Exactly solvable pieces for the spin-1 Heisenberg model on an eight-coordinated trigonal net, J = (1/2, 1)

Spins 1 sit on an infinite eight-coordinated trigonal net. Its 3D cell has three sites (A1 to A3), and A2(0,−1,1) is A2 shifted by (0,−1,1) cells. Each cell's twelve bonds form two symmetry classes:
class 1, J₁ = 1/2: A1–A2, A1–A2(0,−1,1), A1–A3, A1–A3(−1,−1,0), A2–A3(−1,0,0), A2–A3(0,0,−1) (making a connected net)
class 2, J₂ = 1: A1–A1(1,0,0), A1–A1(0,0,1), A2–A2(1,0,0), A2–A2(0,1,0), A3–A3(0,1,0), A3–A3(0,0,1) (making sheets)
H = Σ J Sᵢ·Sⱼ counts each bond once, with ħ = 1. Bound the ground-state energy per site, e.

Decimal bounds are rounded outwards (lower ones down, upper ones up). Gaps and percentages come from the printed numbers.

Let cₖ be the mean of ⟨S·S⟩ over class k. The classes have 2 and 2 bonds per site, so e = c₁ + 2c₂. An operator inequality on a small piece, averaged over its symmetry copies, constrains c₁ and c₂ in any state. Minimizing e under such constraints gives a lower bound. A piece's sites are numbered as listed, and a sum of spins shares its letter with its quantum number.

Single bonds allow −2 ≤ c₁, c₂ ≤ 1, so e ≥ −6, with the optimum c = (−2, −2).

Stars.
(a) On the four-arm star {A1, A1(1,0,0), A1(−1,0,0), A1(0,0,1), A1(0,0,−1)}, K = S₂+S₃+S₄+S₅ and T = S₁+K give S₁·K = (1/2)T(T+1) − (1/2)K(K+1) − 1, with minimum −5 at (K, T) = (4, 3) (next −4 at (3, 2), then −3 at (2, 1)). Its four bonds of class 2 give 4c₂ ≥ −5, which the last optimum's −8 violates.
(b) On the eight-arm star {A1, A2, A3, A1(1,0,0), A1(−1,0,0), A1(0,0,1), A1(0,0,−1), A2(0,−1,1), A3(−1,−1,0)}, K = S₂+…+S₉ and T = S₁+K give S₁·K = (1/2)T(T+1) − (1/2)K(K+1) − 1, with minimum −9 at (K, T) = (8, 7) (next −8 at (7, 6), then −7 at (6, 5)). Its bonds 1–2, 1–3, 1–8, 1–9 (class 1) and 1–4, 1–5, 1–6, 1–7 (class 2) give 4c₁ + 4c₂ ≥ −9, which the last optimum's −16 violates.
By (a) and (b), e = (1/4)(4c₂) + (1/4)(4c₁ + 4c₂) ≥ −5/4 − 9/4 = −7/2, now at c = (−1, −5/4).

Complete multipartite pieces.
(c) On the square {A1, A1(1,0,1), A1(1,0,0), A1(0,0,1)} (opposite corners first), K = S₁+S₂, L = S₃+S₄ and T = K+L give K·L = (1/2)T(T+1) − (1/2)L(L+1) − (1/2)K(K+1), with minimum −6 at (K, L, T) = (2, 2, 0) (next −5 at (2, 2, 1)). Its four bonds of class 2 give 4c₂ ≥ −6, which the last optimum's −5 satisfies.
They gain nothing, as c = (−1, −5/4) still satisfies all 4 inequalities kept for these pieces. The others aren't listed here.

Trial states give upper bounds.
Put A2 and A3 down and A1 up, reversing with each step along the first, second or third axis. Then 6 of 6 and 6 of 6 bonds are antiparallel, so c = (−1, −1) and e ≤ −3.
On each antiparallel bond, with i up and j down, now apply exp(−2iθ SˣᵢSʸⱼ), and write s = sin θ, u = cos θ. These gates commute, and a partner of spin S shortens a site's mean spin by u^(2S). Summing 2S over a site's partners gives m = 16. With g = uᵐ⁻¹, a gated bond's ⟨S·S⟩ is multiplied by gᵢgⱼ + s(gᵢ + gⱼ):
  c₁ = −u³⁰ − 2su¹⁵
  c₂ = −u³⁰ − 2su¹⁵
At s = 0.06, c ≈ (−1.06414, −1.06414) and e ≤ −3.1924.

Each row keeps the pieces above it, except in the last column. Gaps run from the exact fractions above to the −3.1924 of the gated state, relative to its magnitude.
pieces added | inequalities kept for these pieces (the strongest for each left side) | e ≥ | gap | e ≥ from these and single bonds
single bonds | 4 | −6.0000 | 88% | −6.0000
stars | 7 | −3.5000 | 9.6% | −3.5000
complete multipartite pieces | 4 | −3.5000 | 9.6% | −4.2500
The last column also rests on:
  4c₁ + 2c₂ ≥ −8, from equal weights on the complete bipartite graph of 2 + 3 sites {A1, A2(1,0,0), A2, A3, A1(1,0,0)}
  for complete multipartite pieces, e = (3/8)(4c₂) + (1/4)(4c₁ + 2c₂) ≥ −9/4 − 2 = −17/4
Of the inequalities kept in all rows together, seven aren't printed above, as no bound in the table needs them.

So −3.5000 ≤ e ≤ −3.1924. The gated state leaves slack 0.7434 in (a) and 0.4869 in (b). Multiplied by 1/4 and 1/4, that is 60% and 40% of the gap of 0.3076. With e ≤ −3.1924, single bonds and the lettered inequalities force −1.308 ≤ c₁ ≤ −0.692; −1.250 ≤ c₂ ≤ −0.942.

Varying J₁ alone also uses:
  4c₁ ≥ −5, from equal weights on the four-arm star {A1, A2, A3, A2(0,−1,1), A3(−1,−1,0)}
The bound is then a broken line:
J₁ | optimal c | e ≥
0 to 1 | (−1, −5/4) | −5/2 − 2J₁
1 to 2 | (−5/4, −1) | −2 − (5/2)J₁